The first gap of a non-separable two-dimensional optical lattice, without searching the zone

An atom in the infinite continuum has H = −(∂x² + ∂y²) + V, of period 2π in each coordinate, with

V = −C₁ − 0.6 C₂ − 0.3 C₃ − 0.8 C₄
C₁ = cos x
C₂ = cos y
C₃ = cos x cos y
C₄ = cos 2x cos y

All quantities are dimensionless, and Eₙ(k) is the nth Bloch level. Bound Δ = min E₂(k) − max E₁(k).

Bounds are rounded outwards (lower ones down, upper ones up). Percentages and bounds on Δ come from the printed numbers.

First compare with separable potentials. For factors in [−1, 1], a product falls short of 1 by at most the sum of their shortfalls, and is at most the mean of their squares. Both bounds are exact at the origin:

−1 + cos x + cos y ≤ C₃ ≤ 1/2 + (1/4) cos 2x + (1/4) cos 2y
−1 + cos 2x + cos y ≤ C₄ ≤ 1/2 + (1/4) cos 4x + (1/4) cos 2y
V ≥ V₋ = −0.55 − cos x − 0.075 cos 2x − 0.2 cos 4x − 0.6 cos y − 0.275 cos 2y
V ≤ V₊ = 1.1 − 1.3 cos x − 0.8 cos 2x − 1.7 cos y

Their bands are sums of one-dimensional bands, whose edges are periodic or antiperiodic levels. Leaving out the constants:

axis | V₋: band 1 starts above | V₋: band 2 starts above | V₊: band 1 ends below
x | −0.396 | 0.614 | −0.818
y | −0.196 | 0.529 | −0.841

So E₁ ≤ 1.1 − 0.818 − 0.841 = −0.559 and, exciting along y, E₂ ≥ −0.55 − 0.396 + 0.529 = −0.417. That proves Δ ≥ 0.142.

Next put walls at x, y = ±π. Every Bloch state is allowed by free (Neumann) walls, and every state within hard (Dirichlet) walls obeys any Bloch condition. So at all k, E₂ is at least the second free level N₂, and E₁ at most the first hard level D₁. The box's states separate by parity. Term by term, V ≥ v = −(1×1 + 0.6×1 + 0.3×1 + 0.8×1) = −2.7.

The factor cosⁿ(x/2) vanishes on the walls, and has ⟨−∂x²⟩ = n²/(8n − 4) and ⟨cos hx⟩ = n!²/[(n − h)!(n + h)!]. The product with n = 3 and 2 has kinetic energy 9/20 + 1/3, and ⟨C₁⟩ = 3/4, ⟨C₂⟩ = 2/3, ⟨C₃⟩ = 1/2 and ⟨C₄⟩ = 1/5. So D₁ ≤ −0.676, which with the bound from V₋ gives Δ ≥ 0.259.

N₂ is the least of the second all-even free level and the other parities' lowest ones. To see how one is bounded, take the lowest that is odd only in y.

function | kinetic energy t | mean square
f₁ = sin(y/2) | 0.25 | 1/2
f₂ = cos x sin(y/2) | 1.25 | 1/4
f₃ = sin(3y/2) | 2.25 | 1/2
f₄ = cos x sin(3y/2) | 3.25 | 1/4
f₅ = cos 2x sin(y/2) | 4.25 | 1/4
f₆ = cos 2x sin(3y/2) | 6.25 | 1/4
f₇ = cos 3x sin(y/2) | 9.25 | 1/4
f₈ = cos 3x sin(3y/2) | 11.25 | 1/4

C₁f₁ = f₂
C₂f₁ = −(1/2) f₁ + (1/2) f₃
C₃f₁ = −(1/2) f₂ + (1/2) f₄
C₄f₁ = −(1/2) f₅ + (1/2) f₆
Vf₁ = 0.3 f₁ − 0.85 f₂ − 0.3 f₃ − 0.15 f₄ + 0.4 f₅ − 0.4 f₆
C₁f₂ = (1/2) f₁ + (1/2) f₅
C₂f₂ = −(1/2) f₂ + (1/2) f₄
C₃f₂ = −(1/4) f₁ + (1/4) f₃ − (1/4) f₅ + (1/4) f₆
C₄f₂ = −(1/4) f₂ + (1/4) f₄ − (1/4) f₇ + (1/4) f₈
Vf₂ = −0.425 f₁ + 0.5 f₂ − 0.075 f₃ − 0.5 f₄ − 0.425 f₅ − 0.075 f₆ + 0.2 f₇ − 0.2 f₈

Orthogonal to f₁ and f₂, H ≥ t + v ≥ 2.25 − 2.7 = −0.45. So E = −0.58 is a lower bound if the Schur complement of H − E on f₁ and f₂ is nonnegative. Each other function lowers that by at most the product of its couplings over t + v − E, which leaves 1/2 × [[a, b], [b, c]], with
a = 1.13 − 0.09/0.13 − 0.01125/1.13 − 0.08/2.13 − 0.08/4.13 ≥ 0.37
c = 1.165 − 0.005625/0.13 − 0.125/1.13 − 0.0903125/2.13 − 0.0028125/4.13 − 0.02/7.13 − 0.02/9.13 ≥ 0.963
|b| = |−0.425 − 0.0225/0.13 − 0.0375/1.13 + 0.085/2.13 − 0.015/4.13| ≤ 0.595
As a > 0 and ac ≥ b², this level is at least −0.58. That is no better than the −0.417 from V₋.

In large bases of sines and cosines, Ritz's method and a Schur complement, with V ≥ −2.7 on the omitted functions, give:

walls | first function | its energy | lowest level | second level
free | 1 | 0 | [−0.777, −0.776] | [0.734, 0.735]
free | sin(y/2) | 0.55 | [0.16713, 0.16714] | –
free | sin(x/2) | 0.75 | [0.518, 0.519] | –
free | sin(x/2) sin(y/2) | 1.225 | [0.984, 0.985] | –
hard | cos(x/2) cos(y/2) | −0.375 | [−0.73046, −0.73045] | –

So N₂ ≥ 0.16713, from the sin(y/2) level, D₁ ≤ −0.73045, and Δ ≥ 0.89758. Conversely, E₂ ≤ 0.16714 at k = (0, 1/2) and E₁ ≥ −0.73046 at (1/2, 1/2), so Δ ≤ 0.89760. Reflected in the walls, a box's states are Bloch states, and here the walls lose nothing within the precision. Smaller bases, with at least one function for each level, fall short of that upper bound on Δ as follows.

kinetic energy up to | free functions | N₂ ≥ | D₁ ≤ | Δ ≥ | relative shortfall | time
1 | 6 | −1.63 | −0.37 | −1.26 | 240% | 7 ms
2.5 | 13 | −0.15 | −0.66 | 0.51 | 43% | 18 ms
5 | 22 | 0.150 | −0.696 | 0.846 | 5.7% | 9 ms
10 | 39 | 0.1664 | −0.7287 | 0.8951 | 0.28% | 9 ms
20 | 71 | 0.16713 | −0.73041 | 0.89754 | 0.0067% | 11 ms

Moving one pair of walls to 0 and 2π gives N₂ ≥ −0.762 and D₁ ≤ 0.638 for x; N₂ ≥ −0.744 and D₁ ≤ 0.208 for y. Each of these fails to separate the bands.